Raising a lower bound a few operators at a time: 4 electrons in 4 orbitals of V(NH₃)₂(CH)₂⁻

V(NH₃)₂(CH)₂⁻, tetrahedral at the metal. Bond lengths in Å: V–C10, V–C12 1.72. We keep 4 electrons in 4 atom-centred combinations of RHF/def2-SVP orbitals, and freeze the other 54. They are 1 = d(V), 2 = p(C10), 3 = d′(V), 4 = p(C12).

Let a_p and b_p remove an up and a down electron from orbital p, and E_pq = a_p†a_q + b_p†b_q. Then H = Σ h_pq E_pq + ½ Σ (pq|rs) (E_pq E_rs − δ_qr E_ps) is defined by these rounded integrals, with h_pq = h_qp and (pq|rs) = (qp|rs) = (rs|pq). Any others are set to zero. That can drop small repulsion integrals, apart from their mean field, which we add to h. With that and the rounding, this H is only a model of the active space. Energies are in millihartree.
h11 = −918, h22 = −780, h33 = −918, h44 = −780, h12 = 105, h13 = −15, h14 = −39, h23 = −39, h24 = 12, h34 = 105
(11|11) = 582, (11|22) = 297, (11|33) = 545, (11|44) = 289, (22|22) = 501, (22|33) = 289, (22|44) = 239, (33|33) = 582, (33|44) = 297, (44|44) = 501
(12|12) = 11, (13|13) = 12, (14|14) = 8, (23|23) = 8, (24|24) = 7, (34|34) = 11
(11|12) = 19, (11|14) = −5, (11|23) = −3, (11|24) = −2, (11|34) = 24, (22|13) = −2, (22|14) = 5, (22|23) = 17, (22|24) = 3, (22|34) = 28, (33|12) = 24, (33|14) = −3, (33|23) = −5, (33|24) = −2, (33|34) = 19, (44|12) = 28, (44|13) = −2, (44|14) = 17, (44|23) = 5, (44|24) = 3
(12|14) = 2, (14|23) = 2, (14|24) = 4, (23|24) = 4, (23|34) = 2

E₀ is the lowest energy of this finite-basis H for N↑ = 2 up and N↓ = 2 down electrons. Write u_p = a_p†a_p and d_p = b_p†b_p for the occupations. ⟨H⟩ is linear in the moments, the expectation values of normal-ordered products, which make up the reduced density matrices (RDMs). As H is real, we can take the state to be real, so that a product and its adjoint have the same moment. We also average every state over exchanging up and down, so that ⟨d1⟩ = ⟨u1⟩ and so on. Minimizing ⟨H⟩ over all values of the moments that meet a chosen set of necessary conditions is a semidefinite program, and gives a lower bound (the variational 2-RDM method, or bootstrap).

The N-representability conditions that we impose are:
- Sum rules: ⟨(N↑ − 2)X⟩ = ⟨(N↓ − 2)X⟩ = 0, where X is 1, a_p†a_q or b_p†b_q.
- Products of occupations have the moments of some probability distribution over determinants. Any other moment has the box bounds ±0.5.
- The square O†O has ⟨O†O⟩ ≥ 0 for every real combination O of the operators in a chosen basis, so that their moment matrix ⟨A†B⟩ is positive semidefinite. It has a block for each way of changing N↑ and N↓, up to exchanging them: a†a (with b†b and 1), a†b, aa, ba, a†a†, a†b†, a and a†. Complete blocks give the P (pair), Q (hole pair) and G (particle–hole) conditions.

This H is small enough to diagonalize, so we do that first. To make a trial state, we take the main kets of the exact lowest state, and optimize and round their amplitudes. This trial state, which we don't normalize, gives an upper bound. In its kets, pq creates the singlet pair a_p†b_q† + a_q†b_p†, and pp creates a_p†b_p†.
ψ = 100|12 44⟩ + 100|22 34⟩ − 96|12 34⟩ − 80|22 44⟩ − 64|11 44⟩ − 64|22 33⟩ + 49|11 34⟩ + 49|12 33⟩ − 21|11 33⟩ + 11|14 22⟩ + 11|23 44⟩ + 7|11 24⟩ + 7|24 33⟩ + 3|11 22⟩ − 3|13 22⟩ − 3|13 44⟩ + 3|33 44⟩
Its energy is U ≈ −1941.030, and its correlation energy, counted from the determinant of its most occupied natural orbitals, is 41. The orbitals hold 0.79, 1.21, 0.79 and 1.21 electrons. By the gap we mean U minus the lower bound, and by a gain or loss a rise or fall of the lower bound. We also solve with complete blocks beforehand, and use that bound and E₀ to judge our progress and decide when to stop.

We start from 22 operators, and add 22 by a quick search that, after each solve, takes the candidate with the highest estimated gain per operator. That gives this basis:
Complete blocks: a†a†, a†b†
Block a†a: 1, a1†a2, a2†a1, u2, u3, a3†a4, a4†a3, u4, d1, d3
Block a†b: all but a1†b1, a1†b4, a3†b1 and a3†b3
The bound is then −1949.32.

At each step we look for single operators or small groups that would rule out the current minimizer, and shortlist them, mainly by cheap estimates that use ψ. We try each candidate by solving again, and keep the one that raises the bound most per operator. Those that we show or work through are picked afterwards: the winner, and a sample that favours large gains and violations. Choices are made before rounding, and ties or very near ties are broken arbitrarily. Gains, losses and computed bounds follow from the rounded gaps, so a very small gain or loss shows as zero. Moments, matrix entries, weights and other diagnostics are each rounded from unrounded values, so they can disagree in the last digits, or show as zero when small. Numbers are computed in floating point unless they are called proved. Proved bounds are rounded outwards, and the windows between them come from the printed numbers, as do percentages. By the minimizer we mean the optimal moments, taken near their analytic centre if they aren't unique.

The dual solution is a certificate: it writes ⟨H⟩ as the bound plus nonnegative terms, such as weighted squares. A term's slack is its value in ψ, so the slacks add up to the gap and show where the bound, or ψ, falls short. In a tight certificate, an operator's square can therefore have a large weight only if the operator nearly annihilates ψ. A certificate's split into squares isn't unique, so squares that we quote in different places can come from different splits.

Step 1. The gap is 8.29. We try 32 candidates.
Terms with most slack, taking at most one from each block: the square of a1†b3† + a3†b1† − 0.77 a2†b4† − 0.77 a4†b2† + … with weight 17 has 2.0; the square of u2 + 0.97 u4 + 0.51 a2†a1 − 0.7 + … with weight 305 has 1.6; the square of a2†b1 + 0.97 a4†b1 − 0.81 a2†b4 + 0.8 a3†b2 + … with weight 17 has 1.1.
The off-diagonal moments that lower the minimizer's energy most, relative to ψ, are ⟨a1†b3†b1a3⟩ = −0.07 (0.00 in ψ; coefficient 24 in ⟨H⟩, counting every term with this moment), ⟨a1†b1†b3a3⟩ = −0.05 (0.00 in ψ; coefficient 24 in ⟨H⟩), ⟨a2†a3⟩ = 0.003 (−0.003 in ψ; coefficient −156 in ⟨H⟩) and ⟨a1†a4⟩ = 0.003 (−0.003 in ψ; coefficient −156 in ⟨H⟩).
As a check, we then solve for each operator not yet in block a†a, with these gains: u1 → 0.00; a1†a3 → 0.02; a1†a4 → 0.06; a2†a3 → 0.07; a2†a4 → 0.10; a3†a1 → 0.03; a3†a2 → 0.02; a4†a1 → 0.06; a4†a2 → 0.07; b1†b2 → 0.89; b1†b3 → 0.41; b1†b4 → 0.20; b2†b1 → 0.91; d2 → 0.56; b2†b3 → 0.13; b2†b4 → 0.55; b3†b1 → 0.03; b3†b2 → 0.43; b3†b4 → 0.98; b4†b1 → 0.09; b4†b2 → 0.63; b4†b3 → 0.98; d4 → 0.56.
And for each not yet in block a†b: a1†b1 → 1.58; a1†b4 → 0.42; a3†b1 → 0.77; a3†b3 → 1.11.
The best of these is also the best of our candidates. We keep a1†b1, which flips the spin in d(V). The operator a1†b1 + 0.8 a1†b2 takes an electron from the antibonding combination of d(V) and p(C10), φ1 + 0.8φ2 (where φ_p is orbital p), which holds only 0.03 down electrons. So its square averages to only 0.020 in ψ, against 0.30 for a1†b1 alone. The new certificate has a1†b1 in the square of a1†b1 − 0.96 a2†b1 + 0.5 a1†b2 − 0.48 a2†b3 + …, with weight 34, and its cross terms with a1†b1 supply 32 of the coefficient 76 of ⟨d1a1†a2⟩ in ⟨H⟩.

If a square averages to −v at the minimizer, forcing it up to zero should raise the bound by about kv²/2, where k is its stiffness. A new operator often gains more than that, since it allows other squares too. One extra solve gives the stiffness of every square: 1/k = gᵀ(∇²Φ)⁻¹g, where g is the gradient of that average with respect to the independent moments, and Φ = −μ Σ log det is the interior-point solver's barrier, summed over the blocks and scalar inequalities, at the central path's point with μ = gap/200.

Step 2. The gap is 6.71. We try 30 candidates, and show 9.
Slack in each block or other part of the certificate, leaving out any that rounds to zero: determinants 0.4, a†a 1.9, a†b 1.9, a†a† 0.1, a†b† 2.4.
The minimizer has ⟨a1†b4†b3a3⟩ = −0.038 (−0.017 in ψ; coefficient 0 in ⟨H⟩). For A = a4†b3, B = a3†b1, C = a3†b2 and D = a4†b4,
⟨A†A⟩ = ⟨u3⟩ − ⟨u3d4⟩ = 0.086
⟨A†B⟩ = −⟨a1†b4†b3a3⟩ = 0.038, ⟨B†B⟩ = ⟨u1⟩ − ⟨u1d3⟩ = 0.259
⟨A†C⟩ = −⟨a2†b4†b3a3⟩ = 0.004, ⟨B†C⟩ = ⟨a1†a2⟩ − ⟨d3a1†a2⟩ = −0.283, ⟨C†C⟩ = ⟨u2⟩ − ⟨u2d3⟩ = 0.346
⟨A†D⟩ = ⟨a3†a4⟩ − ⟨d4a3†a4⟩ = −0.159, ⟨B†D⟩ = −⟨a1†b4†b3a4⟩ = −0.001, ⟨C†D⟩ = −⟨a2†b4†b3a4⟩ = −0.029, ⟨D†D⟩ = ⟨u4⟩ − ⟨u4d4⟩ = 0.314
So O = A − 0.7B − 0.5C + 0.4D has ⟨O†O⟩ = −0.021, against 0.013 in ψ.
Adding a3†b1 would give the enlarged matrix the lowest eigenvalue −0.022, whose eigenvector's square has stiffness 1700, which suggests a gain of 0.41. It gains 0.49.
Other candidates:
add | lowest eigenvector of the enlarged matrix | eigenvalue −v | eigenvector's square in ψ | k | kv²/2 | gain
b1†b2 | 0.5 a4†a3 + 0.5 u4 − 0.4 d1 − 0.3 b1†b2 + … | −0.0064 | 0.0023 | 12000 | 0.25 | 0.76
b2†b1 | 0.4 b2†b1 − 0.4 d1 + 0.4 a4†a3 + 0.4 u4 + … | −0.012 | 0.0017 | 9900 | 0.71 | 1.15
d2 | 0.4 a4†a3 − 0.4 d2 + 0.4 u4 + 0.4 + … | −0.0025 | 0.00079 | 130000 | 0.41 | 0.56
b2†b3, b2†b4 | 0.4 a4†a3 + 0.4 u4 + 0.4 u2 + 0.4 b2†b3 + … | −0.0056 | 0.0035 | 6900 | 0.11 | 0.67
b2†b4 | 0.5 u4 + 0.5 a4†a3 − 0.4 u3 + 0.09 b2†b4 + … | −0.0020 | 0.0022 | 170000 | 0.34 | 0.61
b3†b4 | 0.6 u2 + 0.4 a2†a1 − 0.4 d3 − 0.3 b3†b4 + … | −0.0057 | 0.0027 | 26000 | 0.42 | 0.90
a1†b4 | 0.5 a1†b2 + 0.4 a1†b4 + 0.4 a1†b3 − 0.3 a2†b3 + … | −0.0085 | 0.0056 | 3500 | 0.13 | 0.25
a3†b3 | 0.6 a3†b3 − 0.4 a2†b1 − 0.4 a1†b1 − 0.3 a2†b2 + … | −0.045 | 0.0026 | 650 | 0.66 | 0.91
We keep b2†b1, which moves an electron from d(V) to p(C10).

Step 3. The gap is 5.56. We try 29 candidates, and show 9.
Terms with most slack: the square of u2 + 0.92 u4 − 0.67 d1 + 0.49 a4†a3 + … with weight 246 has 1.4; the square of a1†b4† + a4†b1† − 0.91 a2†b2† − 0.69 a1†b3† + … with weight 20 has 0.9.
The minimizer has ⟨a1†b3†b1a3⟩ = −0.05 (0.00 in ψ; coefficient 24 in ⟨H⟩) and ⟨a1†b3†b2a3⟩ = −0.025 (0.000 in ψ; coefficient 0 in ⟨H⟩). For A = a1†b1, B = a1†b2, C = a3†b3 and D = a3†b4,
⟨A†A⟩ = ⟨u1⟩ − ⟨u1d1⟩ = 0.305
⟨A†B⟩ = ⟨a1†a2⟩ − ⟨d1a1†a2⟩ = −0.294, ⟨B†B⟩ = ⟨u2⟩ − ⟨u1d2⟩ = 0.298
⟨A†C⟩ = −⟨a1†b3†b1a3⟩ = 0.052, ⟨B†C⟩ = −⟨a1†b3†b2a3⟩ = 0.025, ⟨C†C⟩ = ⟨u3⟩ − ⟨u3d3⟩ = 0.310
⟨A†D⟩ = −⟨a1†b3†b1a4⟩ = −0.003, ⟨B†D⟩ = −⟨a1†b4†b2a3⟩ = −0.005, ⟨C†D⟩ = ⟨a3†a4⟩ − ⟨d3a3†a4⟩ = −0.293, ⟨D†D⟩ = ⟨u4⟩ − ⟨u3d4⟩ = 0.292
So O = A + B − C − 0.9D has ⟨O†O⟩ = −0.11, against 0.021 in ψ.
Adding a3†b3 would give eigenvalue −0.041 and stiffness 770, so we expect 0.65. It gains 0.88.
Gains from other candidates: a1†a3, b3†b1 and b3†b2 → 0.67; b2†b3 → 0.26; b2†b4 → 0.43; b3†b1 → 0.42; b4†b2 → 0.57; b4†b3 → 0.29; d4 → 0.32; a3†b1 → 0.50.
We keep a3†b3, which flips the spin in d′(V). The operator a3†b3 − 1.3 a4†b3 puts an electron into the bonding combination of d′(V) and p(C12), φ3 − 1.3φ4, which already holds 0.97 up electrons. So its square averages to only 0.028 in ψ, against 0.30 for a3†b3 alone. The new certificate has a3†b3 in the square of a4†b3 − 0.7 a3†b3 + 0.27 a1†b1 − 0.04 a3†b4 + …, with weight 50, and its cross terms with a3†b3 supply 66 of the coefficient 76 of ⟨d3a3†a4⟩ in ⟨H⟩.

Step 4. The gap is 4.68. We try 28 candidates, and show 6.
Off the diagonal, the energy is lowered most by ⟨a1†a4⟩ = 0.002 (−0.003 in ψ; coefficient −156 in ⟨H⟩), ⟨a1†b1†b3a3⟩ = −0.025 (−0.003 in ψ; coefficient 24 in ⟨H⟩) and ⟨a1†a3⟩ = 0.045 (0.038 in ψ; coefficient −60 in ⟨H⟩).
The minimizer has ⟨a1†b4†b3a3⟩ = −0.028 (−0.017 in ψ; coefficient 0 in ⟨H⟩) and ⟨a1†b4†b3a2⟩ = 0.252 (0.241 in ψ; coefficient 0 in ⟨H⟩). For A = a4†b3, B = a3†b1, C = a4†b2 and D = a4†b4,
⟨A†A⟩ = ⟨u3⟩ − ⟨u3d4⟩ = 0.0898
⟨A†B⟩ = −⟨a1†b4†b3a3⟩ = 0.0284, ⟨B†B⟩ = ⟨u1⟩ − ⟨u1d3⟩ = 0.262
⟨A†C⟩ = ⟨a2†a3⟩ − ⟨d4a2†a3⟩ = −0.0057, ⟨B†C⟩ = −⟨a1†b4†b3a2⟩ = −0.2516, ⟨C†C⟩ = ⟨u2⟩ − ⟨u2d4⟩ = 0.259
⟨A†D⟩ = ⟨a3†a4⟩ − ⟨d4a3†a4⟩ = −0.1608, ⟨B†D⟩ = −⟨a1†b4†b3a4⟩ = −0.008, ⟨C†D⟩ = ⟨a2†a4⟩ − ⟨d4a2†a4⟩ = −0.002, ⟨D†D⟩ = ⟨u4⟩ − ⟨u4d4⟩ = 0.310
So O = A − 0.7B − 0.6C + 0.5D has ⟨O†O⟩ = −0.0093, against 0.010 in ψ.
Adding a3†b1 would give eigenvalue −0.016 and stiffness 2600, so we expect 0.33. It gains 0.36.
Other candidates:
add | eigenvector | −v | in ψ | k | kv²/2 | gain
b2†b4 | 0.6 a4†a3 + 0.5 u4 − 0.4 u3 + 0.08 b2†b4 + … | −0.0015 | 0.0014 | 210000 | 0.24 | 0.44
b4†b2 | 0.6 u2 − 0.5 d1 + 0.4 b2†b1 + 0.07 b4†b2 + … | −0.0013 | 0.0018 | 410000 | 0.35 | 0.51
b4†b3 | 0.5 d3 − 0.4 b4†b3 − 0.4 b2†b1 − 0.4 u4 + … | −0.0035 | 0.0024 | 16000 | 0.10 | 0.34
d4 | 0.5 a4†a3 + 0.4 d4 − 0.4 u2 + 0.3 u4 + … | −0.0021 | 0.00066 | 170000 | 0.37 | 0.39
a1†b4 | 0.4 a2†b2 − 0.3 a1†b2 + 0.3 a4†b2 − 0.3 a1†b4 + … | −0.0025 | 0.0037 | 26000 | 0.08 | 0.12
We keep b4†b2, which moves an electron from p(C10) to p(C12).

Step 5. The gap is 4.17. We try 26 candidates, and show 7.
Slack by part: determinants 0.30, a†a 1.30, a†b 1.45, a†a† 0.09, a†b† 1.03.
Terms with most slack: the square of u4 + 0.9 u2 + 0.63 a4†a3 − 0.57 d1 + … with weight 252 has 1.0; the square of a2†b4 + 0.89 a1†b3 + 0.85 a4†b3 − 0.65 a4†b1 + … with weight 24 has 0.8; the square of a2†b2† − 0.83 a4†b4† + 0.45 a3†b4† + 0.45 a4†b3† + … with weight 53 has 0.42.
The minimizer has ⟨a1†b1†b3a3⟩ = −0.030 (−0.003 in ψ; coefficient 24 in ⟨H⟩), ⟨a1†b2†b3a3⟩ = −0.016 (0.001 in ψ; coefficient 0 in ⟨H⟩), ⟨u1d1⟩ = 0.090, ⟨u1d2⟩ = 0.305, ⟨u3d3⟩ = 0.09 and ⟨d1a1†a2⟩ = −0.165. For O = b1a1 + 0.5 b1a2 + 0.4 b3a3,
⟨O†O⟩ = ⟨u1d1⟩ + 0.25⟨u1d2⟩ + 0.16⟨u3d3⟩ + ⟨d1a1†a2⟩ + 0.8⟨a1†b1†b3a3⟩ + 0.4⟨a1†b2†b3a3⟩ = 0.0900 + 0.0763 + 0.0144 − 0.1650 − 0.0240 − 0.0064 = −0.0147, against 0.016 in ψ.
Adding b1a1, b1a2 and b3a3 would give eigenvalue −0.010 and stiffness 3000, so we expect 0.15. They gain 0.23.
Other candidates:
add | eigenvector | −v | in ψ | k | kv²/2 | gain
b2†b4 | 0.6 a4†a3 + 0.5 u4 − 0.4 u3 + 0.08 b2†b4 + … | −0.0017 | 0.0015 | 190000 | 0.27 | 0.54
b1†b3 | 0.6 a4†a3 + 0.5 u4 − 0.4 u3 − 0.08 b1†b3 + … | −0.0018 | 0.0014 | 150000 | 0.24 | 0.54
b2†b3 | 0.6 a4†a3 + 0.5 u4 − 0.4 u3 − 0.1 b2†b3 + … | −0.0014 | 0.0012 | 140000 | 0.14 | 0.29
b3†b4 | 0.5 b2†b1 − 0.4 a2†a1 + 0.4 d3 + 0.3 b3†b4 + … | −0.0024 | 0.0024 | 15000 | 0.04 | 0.16
a1†b4 | 0.5 a2†b2 + 0.4 a4†b1 − 0.4 a1†b3 − 0.3 a1†b4 + … | −0.0043 | 0.0023 | 8000 | 0.07 | 0.15
a3†b1 | 0.6 a3†b1 − 0.4 a2†b4 − 0.4 a2†b3 + 0.3 a3†b2 + … | −0.017 | 0.0087 | 2500 | 0.36 | 0.43
We keep b2†b4, which moves an electron from p(C12) to p(C10).

Step 6. The gap is 3.63. We try 26 candidates, and show 9.
(a) The minimizer has ⟨a1†b1†b3a3⟩ = −0.035 (−0.003 in ψ; coefficient 24 in ⟨H⟩), ⟨u1d1⟩ = 0.090, ⟨u1d2⟩ = 0.305, ⟨u3d3⟩ = 0.09, ⟨d1a1†a2⟩ = −0.164 and ⟨a1†b2†b3a3⟩ = −0.018. For O = b1a1 + 0.5 b2a1 + 0.4 b3a3,
⟨O†O⟩ = ⟨u1d1⟩ + 0.25⟨u1d2⟩ + 0.16⟨u3d3⟩ + ⟨d1a1†a2⟩ + 0.8⟨a1†b1†b3a3⟩ + 0.4⟨a1†b2†b3a3⟩ = 0.0900 + 0.0763 + 0.0144 − 0.1640 − 0.0280 − 0.0072 = −0.0185, against 0.016 in ψ.
Adding b1a1, b2a1 and b3a3 would give eigenvalue −0.014 and stiffness 2700, so we expect 0.26. They gain 0.33.
(b) The minimizer has ⟨a1†b2†b3a3⟩ = −0.018 (0.001 in ψ; coefficient 0 in ⟨H⟩) and ⟨a2†b2†b3a3⟩ = −0.024 (−0.003 in ψ; coefficient 16 in ⟨H⟩). For A = a2†b3, B = a2†b4, C = a3†b1 and D = a3†b2,
⟨A†A⟩ = ⟨u3⟩ − ⟨u2d3⟩ = 0.136
⟨A†B⟩ = ⟨a3†a4⟩ − ⟨d2a3†a4⟩ = −0.180, ⟨B†B⟩ = ⟨u4⟩ − ⟨u2d4⟩ = 0.258
⟨A†C⟩ = −⟨a1†b2†b3a3⟩ = 0.018, ⟨B†C⟩ = −⟨a1†b2†b3a4⟩ = −0.015, ⟨C†C⟩ = ⟨u1⟩ − ⟨u1d3⟩ = 0.260
⟨A†D⟩ = −⟨a2†b2†b3a3⟩ = 0.024, ⟨B†D⟩ = −⟨a2†b2†b4a3⟩ = 0.007, ⟨C†D⟩ = ⟨a1†a2⟩ − ⟨d3a1†a2⟩ = −0.279, ⟨D†D⟩ = ⟨u2⟩ − ⟨u2d3⟩ = 0.342
So O = A + 0.7B − 0.7C − 0.6D has ⟨O†O⟩ = −0.019, against 0.030 in ψ.
Adding a3†b1 would give eigenvalue −0.020 and stiffness 2300, so we expect 0.46. It gains 0.45.
Gains from other candidates: b1†b2 → 0.11; d2 → 0.39; b4†b1 → 0.11; b4†b3 → 0.32; d4 → 0.39; a1†b4 → 0.13; b1a1, b1a2 and b3a3 → 0.33.
We keep a3†b1, which moves an electron from d(V) to d′(V) and flips its spin. The operator a3†b1 + 0.8 a3†b2 takes an electron from the antibonding combination of d(V) and p(C10), φ1 + 0.8φ2, which holds only 0.03 down electrons. So its square averages to only 0.028 in ψ, against 0.25 for a3†b1 alone. The new certificate has a3†b1 in the square of a2†b4 + 0.96 a4†b3 − 0.9 a2†b1 − 0.83 a3†b1 + 0.55 a1†b3 + …, with weight 9.3, and its cross terms with a3†b1 supply 8.6 of the coefficient 24 of ⟨a1†b1†b3a3⟩ in ⟨H⟩.

Step 7. The gap is 3.18. We try 25 candidates, and show 9.
Off the diagonal, the energy is lowered most by ⟨a1†a4⟩ = 0.001 (−0.003 in ψ; coefficient −156 in ⟨H⟩), ⟨a1†b1†b3a3⟩ = −0.024 (−0.003 in ψ; coefficient 24 in ⟨H⟩), ⟨a1†b3†b1a3⟩ = −0.016 (0.000 in ψ; coefficient 24 in ⟨H⟩) and ⟨a1†b1†b4a4⟩ = −0.021 (−0.003 in ψ; coefficient 16 in ⟨H⟩).
add | eigenvector | −v | in ψ | k | kv²/2 | gain
b1†b2 | 0.5 a4†a3 + 0.5 u4 − 0.4 d1 − 0.3 b1†b2 + … | −0.0025 | 0.0017 | 18000 | 0.06 | 0.13
b1†b3 | 0.5 b2†b1 − 0.5 a2†a1 − 0.2 b1†b3 + 0.3 + … | −0.00074 | 0.0021 | 60000 | 0.02 | 0.03
d2 | 0.5 d2 − 0.4 u4 − 0.4 a4†a3 − 0.4 + … | −0.0017 | 0.0011 | 190000 | 0.27 | 0.37
d2, d4 | 0.4 a4†a3 + 0.4 u4 − 0.4 d2 + 0.4 d4 + … | −0.0029 | 0.0013 | 70000 | 0.29 | 0.37
b2†b3 | 0.4 b2†b1 − 0.4 u4 − 0.4 a4†a3 − 0.2 b2†b3 + … | −0.00068 | 0.0017 | 44000 | 0.01 | 0.03
b3†b4 | 0.5 b2†b1 − 0.5 a2†a1 + 0.4 d3 + 0.3 b3†b4 + … | −0.0017 | 0.0024 | 13000 | 0.02 | 0.06
b4†b3 | 0.5 d3 − 0.4 b4†b3 − 0.4 u4 − 0.3 b2†b1 + … | −0.0032 | 0.0017 | 26000 | 0.13 | 0.29
d4 | 0.5 d4 + 0.4 a4†a3 − 0.3 u2 + 0.3 u4 + … | −0.0018 | 0.00056 | 170000 | 0.28 | 0.37
a1†b4 | 0.4 a1†b3 + 0.4 a1†b4 − 0.4 a2†b1 − 0.4 a2†b2 + … | −0.0073 | 0.0044 | 5900 | 0.16 | 0.20
We keep d2, which counts the down electrons in p(C10).

Step 8. The gap is 2.810. We try 24 candidates, and show 9.
Terms with most slack: the square of u4 + 0.95 u2 − 0.58 d1 + 0.58 a4†a3 + … with weight 296 has 0.7; the square of a4†b3 − 0.65 a2†b2 + 0.6 a2†b4 + 0.57 a3†b4 + … with weight 28 has 0.43; the square of a2†b2† − 0.31 a1†b2† − 0.31 a2†b1† − 0.11 a2†b4† + … with weight 178 has 0.31.
add | eigenvector | −v | in ψ | k | kv²/2 | gain
b1†b2 | 0.5 a4†a3 + 0.4 u4 − 0.4 u3 − 0.3 b1†b2 + … | −0.0029 | 0.0018 | 13000 | 0.055 | 0.216
b1†b2, b4†b3 | 0.5 b4†b3 − 0.5 a4†a3 + 0.4 b1†b2 − 0.3 a1†a2 + … | −0.0061 | 0.0041 | 2900 | 0.054 | 0.382
b2†b3 | 0.4 a4†a3 + 0.4 a2†a1 + 0.4 u2 + 0.3 b2†b3 + … | −0.0011 | 0.0020 | 32000 | 0.019 | 0.038
b3†b1 | 0.6 u3 − 0.4 a4†a3 − 0.3 d2 − 0.2 b3†b1 + … | −0.0011 | 0.0017 | 29000 | 0.018 | 0.035
b3†b4 | 0.5 b2†b1 + 0.4 d3 − 0.4 a4†a3 + 0.3 b3†b4 + … | −0.0018 | 0.0022 | 19000 | 0.031 | 0.205
b4†b3 | 0.5 d3 − 0.5 b4†b3 − 0.4 b2†b1 − 0.3 u2 + … | −0.0035 | 0.0021 | 16000 | 0.10 | 0.245
a1†b4 | 0.5 a1†b3 + 0.4 a1†b4 − 0.4 a4†b2 − 0.3 a2†b2 + … | −0.0065 | 0.0052 | 6000 | 0.13 | 0.212
b1a1, b2a1, b3a3 | 0.9 b1a1 + 0.5 b2a1 + 0.3 b3a3 | −0.0073 | 0.0069 | 9100 | 0.24 | 0.284
b1a1, b1a2, b3a3 | 0.9 b1a1 + 0.5 b1a2 + 0.3 b3a3 | −0.0073 | 0.0069 | 9100 | 0.24 | 0.284
We keep b4†b3, which moves an electron from d′(V) to p(C12).

Step 9. The gap is 2.565. We try 25 candidates, and show 8.
add | eigenvector | −v | in ψ | k | kv²/2 | gain
a2†a4 | 0.6 d2 − 0.5 u3 + 0.4 d1 + 0.04 a2†a4 + … | −0.00024 | 0.0014 | 390000 | 0.011 | 0.047
a3†a1 | 0.6 d2 − 0.4 u4 − 0.4 u3 + 0.03 a3†a1 + … | −0.00020 | 0.0014 | 260000 | 0.005 | 0.030
b1†b2 | 0.5 b2†b1 + 0.4 u2 − 0.2 b1†b2 − 0.3 + … | −0.00052 | 0.00064 | 130000 | 0.018 | 0.137
b3†b4 | 0.5 d3 + 0.4 u3 − 0.4 a4†a3 + 0.2 b3†b4 + … | −0.00045 | 0.00091 | 470000 | 0.048 | 0.135
a1†b4 | 0.5 a1†b3 + 0.4 a1†b4 − 0.4 a4†b2 − 0.3 a3†b1 + … | −0.0068 | 0.0061 | 4800 | 0.11 | 0.101
b1a1, b2a1, b3a3 | 0.9 b1a1 + 0.5 b2a1 + 0.2 b3a3 | −0.0064 | 0.0063 | 12000 | 0.25 | 0.267
b1a1, b1a2, b3a3 | 0.9 b1a1 + 0.5 b1a2 + 0.2 b3a3 | −0.0064 | 0.0063 | 12000 | 0.25 | 0.267
b1a1, b3a3, b3a4 | 0.8 b3a3 + 0.5 b3a4 + 0.3 b1a1 | −0.0081 | 0.0074 | 7400 | 0.24 | 0.286
We keep b1†b2, which moves an electron from p(C10) to d(V). The operator b1†b2 + 1.3 d1 takes an electron from the antibonding combination of p(C10) and d(V), φ2 + 1.3φ1, which holds only 0.03 down electrons. So its square averages to only 0.068 in ψ, against 0.60 for b1†b2 alone.

Step 10. The gap is 2.428. We try 23 candidates, and show 10.
add | eigenvector | −v | in ψ | k | kv²/2 | gain
a3†a1 | 0.6 d1 − 0.4 u3 + 0.4 d2 + 0.04 a3†a1 + … | −0.00026 | 0.0011 | 420000 | 0.014 | 0.055
a3†a2, a4†a1, a4†a2 | 0.5 b2†b1 − 0.4 a4†a2 + 0.4 d2 − 0.4 a4†a1 + … | −0.0023 | 0.0017 | 14000 | 0.037 | 0.219
a4†a1 | 0.6 d1 − 0.4 u4 − 0.4 b2†b1 + 0.09 a4†a1 + … | −0.00061 | 0.00085 | 220000 | 0.041 | 0.165
b2†b3 | 0.5 b2†b1 − 0.5 a2†a1 + 0.4 d2 − 0.3 b2†b3 + … | −0.00081 | 0.0012 | 60000 | 0.020 | 0.055
b3†b1 | 0.6 u3 − 0.5 a4†a3 − 0.3 d2 − 0.1 b3†b1 + … | −0.00016 | 0.0011 | 280000 | 0.004 | 0.013
b3†b2 | 0.6 d2 + 0.4 d1 + 0.1 b3†b2 − 0.4 + … | −0.00049 | 0.0012 | 410000 | 0.049 | 0.130
b3†b4 | 0.6 d3 − 0.4 u4 + 0.3 u3 + 0.1 b3†b4 + … | −0.00037 | 0.00082 | 1300000 | 0.089 | 0.110
a1†b4 | 0.5 a1†b3 + 0.4 a1†b4 − 0.4 a4†b2 − 0.3 a3†b1 + … | −0.0058 | 0.0059 | 4800 | 0.081 | 0.100
b1a1, b3a3, b4a3 | 0.9 b3a3 + 0.5 b4a3 + 0.3 b1a1 | −0.0073 | 0.0068 | 7100 | 0.19 | 0.266
b1a1, b3a3, b3a4 | 0.9 b3a3 + 0.5 b3a4 + 0.3 b1a1 | −0.0073 | 0.0068 | 7100 | 0.19 | 0.266
We keep a4†a1, which moves an electron from d(V) to p(C12).

Step 11. The gap is 2.263. We try 23 candidates.
Off the diagonal, the energy is lowered most by ⟨a2†a3⟩ = 0.001 (−0.003 in ψ; coefficient −156 in ⟨H⟩), ⟨a1†b1†b3a3⟩ = −0.028 (−0.003 in ψ; coefficient 24 in ⟨H⟩) and ⟨a1†a4⟩ = −0.0006 (−0.0029 in ψ; coefficient −156 in ⟨H⟩).
As a check, we then solve for each operator not yet in block a†a, with these gains: u1 → 0.000; a1†a3 → 0.056; a1†a4 → 0.026; a2†a3 → 0.071; a2†a4 → 0.061; a3†a1 → 0.012; a3†a2 → 0.008; a4†a2 → 0.009; b1†b3 → 0.067; b1†b4 → 0.044; b2†b3 → 0.058; b3†b1 → 0.026; b3†b2 → 0.083; b3†b4 → 0.116; b4†b1 → 0.011; d4 → 0.000.
And for each not yet in block a†b: a1†b4 → 0.075.
The best of these is also the best of our candidates. We keep b3†b4, which moves an electron from p(C12) to d′(V). The operator b3†b4 + 1.3 d3 takes an electron from the antibonding combination of p(C12) and d′(V), φ4 + 1.3φ3, which holds only 0.03 down electrons. So its square averages to only 0.068 in ψ, against 0.60 for b3†b4 alone.

Step 12. The gap is 2.147. We try 22 candidates, and show 9.
Slack by part: a†a 1.01, a†b 0.59, a†a† 0.07, a†b† 0.48.
add | eigenvector | −v | in ψ | k | kv²/2 | gain
a2†a3 | 0.5 u3 + 0.5 d3 − 0.4 u2 + 0.09 a2†a3 + … | −0.00070 | 0.0010 | 380000 | 0.093 | 0.119
a3†a1 | 0.4 d1 − 0.4 b2†b1 − 0.09 a3†a1 + 0.4 + … | −0.00015 | 0.00085 | 400000 | 0.005 | 0.020
a4†a2 | 0.6 d3 − 0.4 b4†b3 + 0.4 u3 − 0.08 a4†a2 + … | −0.00011 | 0.0012 | 370000 | 0.002 | 0.011
b1†b3 | 0.5 u2 + 0.4 u4 − 0.4 d3 + 0.1 b1†b3 + … | −0.00026 | 0.0013 | 310000 | 0.010 | 0.044
b4†b1 | 0.5 a4†a3 − 0.4 u3 + 0.4 u4 + 0.2 b4†b1 + … | −0.00034 | 0.00086 | 160000 | 0.009 | 0.019
a1†b4 | 0.6 a1†b3 + 0.4 a1†b4 − 0.4 a3†b1 − 0.4 a2†b3 + … | −0.0055 | 0.0064 | 4200 | 0.064 | 0.076
b1a1, b2a1, b3a3 | 0.9 b1a1 + 0.5 b2a1 + 0.2 b3a3 | −0.0059 | 0.0063 | 10000 | 0.17 | 0.199
b1a1, b3a3, b4a3 | 0.8 b3a3 + 0.5 b4a3 + 0.3 b1a1 | −0.0075 | 0.0073 | 6500 | 0.18 | 0.225
b1a1, b3a3, b3a4 | 0.8 b3a3 + 0.5 b3a4 + 0.3 b1a1 | −0.0075 | 0.0073 | 6500 | 0.18 | 0.225
We keep a2†a3, which moves an electron from d′(V) to p(C10).

Step 13. The gap is 2.028. We try 22 candidates, and show 8.
add | eigenvector | −v | in ψ | k | kv²/2 | gain
a3†a1, a3†a2 | 0.5 d2 + 0.5 a3†a1 − 0.3 a4†a1 + 0.3 b2†b1 + … | −0.0016 | 0.0021 | 24000 | 0.031 | 0.073
a3†a1, a3†a2, b1†b3 | 0.5 a3†a1 + 0.4 d2 + 0.3 u2 − 0.3 u3 + … | −0.0025 | 0.0038 | 15000 | 0.047 | 0.145
b1†b3, b1†b4, b2†b3 | 0.6 b2†b3 − 0.4 b1†b3 + 0.3 b2†b4 − 0.3 b1†b4 + … | −0.0027 | 0.0024 | 16000 | 0.058 | 0.167
a1†b4 | 0.5 a1†b3 + 0.4 a1†b4 − 0.3 a3†b1 − 0.3 a4†b2 + … | −0.0060 | 0.0064 | 4300 | 0.077 | 0.109
b1a1, b2a1, b3a3 | 0.9 b1a1 + 0.5 b2a1 + 0.3 b3a3 | −0.0060 | 0.0067 | 8000 | 0.14 | 0.157
b1a1, b1a2, b3a3 | 0.9 b1a1 + 0.5 b1a2 + 0.3 b3a3 | −0.0060 | 0.0067 | 8000 | 0.14 | 0.157
b1a1, b3a3, b4a3 | 0.8 b3a3 + 0.5 b4a3 + 0.3 b1a1 | −0.0072 | 0.0075 | 5700 | 0.15 | 0.169
b1a1, b3a3, b3a4 | 0.8 b3a3 + 0.5 b3a4 + 0.3 b1a1 | −0.0072 | 0.0075 | 5700 | 0.15 | 0.169
We keep a1†b4, which moves an electron from p(C12) to d(V) and flips its spin. To see why a1†b3 and a1†b4 go together, note that a1†b3|12 34⟩ = a1†b4|12 44⟩. These kets have amplitudes −96 and 100 in ψ, so they cancel in a1†b3 + 0.96 a1†b4. Its square averages to 0.037 in ψ, against 0.25 for a1†b3 alone. The new certificate has a1†b4 in the square of a4†b4 − 0.89 a4†b1 − 0.88 a1†b1 + 0.46 a1†b3 + 0.36 a1†b4 + …, with weight 19, and its cross terms with a1†b4 supply 12 of the coefficient 16 of ⟨a1†b1†b4a4⟩ in ⟨H⟩.

Step 14. The gap is 1.919. We try 21 candidates, and show 7.
add | eigenvector | −v | in ψ | k | kv²/2 | gain
a3†a1, a3†a2, b1†b3 | 0.5 a3†a1 + 0.4 d2 + 0.4 u2 + 0.3 a2†a1 + … | −0.0022 | 0.0032 | 20000 | 0.048 | 0.159
b1†b3 | 0.6 u2 − 0.3 d3 − 0.3 u3 + 0.2 b1†b3 + … | −0.00033 | 0.0020 | 200000 | 0.011 | 0.074
b1†b4 | 0.5 d2 + 0.4 d1 + 0.3 u2 − 0.09 b1†b4 + … | −0.00033 | 0.0010 | 450000 | 0.025 | 0.075
b3†b1 | 0.4 u3 − 0.4 u2 − 0.4 u4 − 0.2 b3†b1 + … | −0.00040 | 0.0020 | 160000 | 0.013 | 0.074
b3†b1, b3†b2, b4†b1 | 0.5 b4†b1 − 0.4 b3†b1 − 0.3 u2 + 0.3 b4†b2 + … | −0.0027 | 0.0013 | 17000 | 0.062 | 0.143
b1a1, b2a1, b3a3 | 0.9 b1a1 + 0.5 b2a1 + 0.2 b3a3 | −0.0033 | 0.0047 | 18000 | 0.10 | 0.114
b1a1, b1a2, b3a3 | 0.9 b1a1 + 0.5 b1a2 + 0.2 b3a3 | −0.0033 | 0.0047 | 18000 | 0.10 | 0.114
We keep b1†b4, which moves an electron from p(C12) to d(V).

Step 15. The gap is 1.844. We try 22 candidates, and show 10.
add | eigenvector | −v | in ψ | k | kv²/2 | gain
a1†a3 | 0.5 a4†a3 − 0.4 b4†b3 + 0.4 a2†a1 + 0.1 a1†a3 + … | −0.00023 | 0.0024 | 70000 | 0.002 | 0.016
a2†a4 | 0.5 b2†b1 + 0.4 b4†b3 − 0.4 a4†a3 + 0.1 a2†a4 + … | −0.00022 | 0.0028 | 48000 | 0.001 | 0.013
a3†a2 | 0.6 u3 − 0.4 d2 − 0.4 u2 − 0.06 a3†a2 + … | −0.00032 | 0.0011 | 810000 | 0.041 | 0.084
b2†b3 | 0.5 a2†a1 − 0.4 b4†b3 + 0.3 u2 + 0.3 b2†b3 + … | −0.00067 | 0.0022 | 36000 | 0.008 | 0.014
b3†b1, b3†b2, b4†b1 | 0.5 b4†b1 − 0.4 b3†b1 + 0.3 b4†b2 − 0.3 u2 + … | −0.0019 | 0.0013 | 18000 | 0.032 | 0.124
b3†b2 | 0.5 d2 + 0.4 d1 − 0.4 u4 + 0.09 b3†b2 + … | −0.00031 | 0.00087 | 560000 | 0.027 | 0.072
b3†b2, b4†b1 | 0.5 a4†a3 + 0.5 u4 + 0.4 b4†b2 + 0.3 b4†b1 + … | −0.00090 | 0.0015 | 38000 | 0.015 | 0.083
b1a1, b2a1, b3a3 | 0.9 b1a1 + 0.5 b2a1 + 0.2 b3a3 | −0.0030 | 0.0045 | 17000 | 0.077 | 0.085
b1a1, b1a2, b3a3 | 0.9 b1a1 + 0.5 b1a2 + 0.2 b3a3 | −0.0030 | 0.0045 | 17000 | 0.077 | 0.085
b1a1, b3a3, b4a3 | 0.9 b3a3 + 0.5 b4a3 + 0.2 b1a1 | −0.0029 | 0.0045 | 17000 | 0.071 | 0.087
We keep a3†a2, which moves an electron from p(C10) to d′(V).

Step 16. The gap is 1.760. We try 21 candidates, and show 9.
Terms with most slack: the square of u2 + 0.99 u4 − 0.8 d1 − 0.79 d3 + … with weight 214 has 0.49; the square of a2†b2† + a4†b4† − 0.4 a3†b4† − 0.4 a4†b3† + … with weight 78 has 0.17; the square of a4†b4 − 0.99 a2†b2 + 0.94 a3†b3 − 0.72 a2†b1 + … with weight 42 has 0.15.
add | eigenvector | −v | in ψ | k | kv²/2 | gain
a3†a1 | 0.4 d3 − 0.4 a3†a1 − 0.4 d2 − 0.4 a2†a1 + … | −0.00082 | 0.0024 | 32000 | 0.011 | 0.020
a3†a1, b1†b3, b3†b1 | 0.5 a3†a1 − 0.3 a4†a1 + 0.3 u2 − 0.3 d3 + … | −0.0016 | 0.0037 | 17000 | 0.022 | 0.063
b3†b1 | 0.5 u4 + 0.4 a4†a3 − 0.4 d1 + 0.1 b3†b1 + … | −0.00021 | 0.0013 | 250000 | 0.006 | 0.039
a4†a2 | 0.5 d2 − 0.4 a4†a2 + 0.3 d1 − 0.3 a4†a1 + … | −0.00060 | 0.0023 | 75000 | 0.014 | 0.039
b1†b3 | 0.6 u2 − 0.4 d1 + 0.4 u4 + 0.1 b1†b3 + … | −0.00015 | 0.0010 | 670000 | 0.008 | 0.031
b2†b3 | 0.4 a2†a1 + 0.4 u2 + 0.4 b2†b4 + 0.4 b2†b3 + … | −0.0010 | 0.0020 | 42000 | 0.021 | 0.029
b3†b2 | 0.4 d2 + 0.4 a2†a1 + 0.4 d1 + 0.07 b3†b2 + … | −0.00015 | 0.0017 | 160000 | 0.002 | 0.027
b1a1, b2a1, b3a3 | 0.9 b1a1 + 0.5 b2a1 + 0.2 b3a3 | −0.0026 | 0.0044 | 16000 | 0.054 | 0.057
b1a1, b1a2, b3a3 | 0.9 b1a1 + 0.5 b1a2 + 0.2 b3a3 | −0.0026 | 0.0044 | 16000 | 0.054 | 0.057
We keep b3†b1, which moves an electron from d(V) to d′(V).

Step 17. The gap is 1.721. We try 18 candidates, and show 4.
Gains from some candidates: b1†b3 and b2†b3 → 0.040; b2†b3 → 0.015; b1a1, b1a2 and b3a3 → 0.039; b1a1, b1a2, b3a3 and b3a4 → 0.123.
A larger group can help where its members can't. So when progress is slow, we may also add many of a block's operators at once, and repeatedly drop those that the certificate needs least. Of the groups along the way that are small enough for one step (never over 14) and keep over 15% of the gain that the pruning starts with, we take the one that gains most per operator. Blocks that are hardly violated or lack fewer than four operators are left out. A dash means that the operators added gain too little to be worth pruning, or that pruning left no such group.
block | lowest eigenvalue if complete | missing operators | gain from all | group left by pruning | its gain | per operator
a†a | −0.0048 | 11 | 0.155 | a2†a4, a3†a1, a4†a2, b1†b3, b4†b1, d4 | 0.145 | 0.024
ba | −0.015 | 16 | 0.279 | b1a1, b1a2, b2a2, b3a3, b3a4, b4a4 | 0.208 | 0.035
We keep b1a1, b1a2, b2a2, b3a3, b3a4 and b4a4.

With 22 operators added, the bound is −1942.543 and the gap is 1.513. We stop here, because little is left to gain in this way.

To judge what completing one block would gain, we can add up kv²/2 over the negative eigenvectors that it would have at the last minimizer:
block | lowest eigenvalue | Σ kv²/2 | gain
a†a | −0.0049 | 0.13 | 0.259
aa | 0 | 0 | 0.000
ba | −0.0010 | 0.046 | 0.071
Completing every block, which gives all of P, Q and G, would leave a gap of 1.181. Adding the T1 and T2 conditions as well, ⟨O†O + OO†⟩ ≥ 0 for every cubic O, would leave 0.089.

To see which of the first 16 choices still matter, we take each out of the final basis in turn:
operators | gain when added | loss if removed now
a1†b1 | 1.58 | 0.710
b2†b1 | 1.15 | 0.077
a3†b3 | 0.88 | 0.829
b4†b2 | 0.51 | 0.047
b2†b4 | 0.54 | 0.056
a3†b1 | 0.45 | 0.033
d2 | 0.37 | 0.709
b4†b3 | 0.245 | 0.052
b1†b2 | 0.137 | 0.154
a4†a1 | 0.165 | 0.040
b3†b4 | 0.116 | 0.152
a2†a3 | 0.119 | 0.061
a1†b4 | 0.109 | 0.051
b1†b4 | 0.075 | 0.047
a3†a2 | 0.084 | 0.023
b3†b1 | 0.039 | 0.015

The sum-of-squares certificate for the conditions that we chose, rounded to rational numbers and verified in exact arithmetic, proves E₀ ≥ −1942.543. These are some of its main squares:
weight | operator | slack
342 | u4 + 0.61 u2 − 0.6 d1 − 0.57 d3 + … | 0.36
196 | u2 + 0.84 d2 + 0.66 a2†a1 − 1.15 + … | 0.27
160 | a4†b4† − 0.42 a3†b4† − 0.42 a4†b3† + 0.31 a3†b3† + … | 0.10
123 | u3 + 0.71 d3 − 0.66 a4†a3 − 1.07 + … | 0.16
95 | a2†b2 + 0.58 a2†b1 − 0.36 a1†b2 + 0.34 a1†b1 + … | 0.07
64 | a4†b4 + 0.56 a3†b3 − 0.31 a3†b4 + 0.27 a4†b3 + … | 0.07
Note that a4†b4†|12 33⟩ = −a3†b4†|12 34⟩. These kets have amplitudes 49 and −96 in ψ, so they cancel in a4†b4† − 0.51 a3†b4†. Its square averages to 0.0022 in ψ, against 0.092 for a4†b4† alone.

With the trial state, we have proved −1942.543 ≤ E₀ ≤ −1941.029, a window of 1.514, or 3.7% of ψ's correlation energy. Our earlier diagonalization gave E₀ ≈ −1941.111, so the lower bound is off by 1.432 and the upper by 0.082.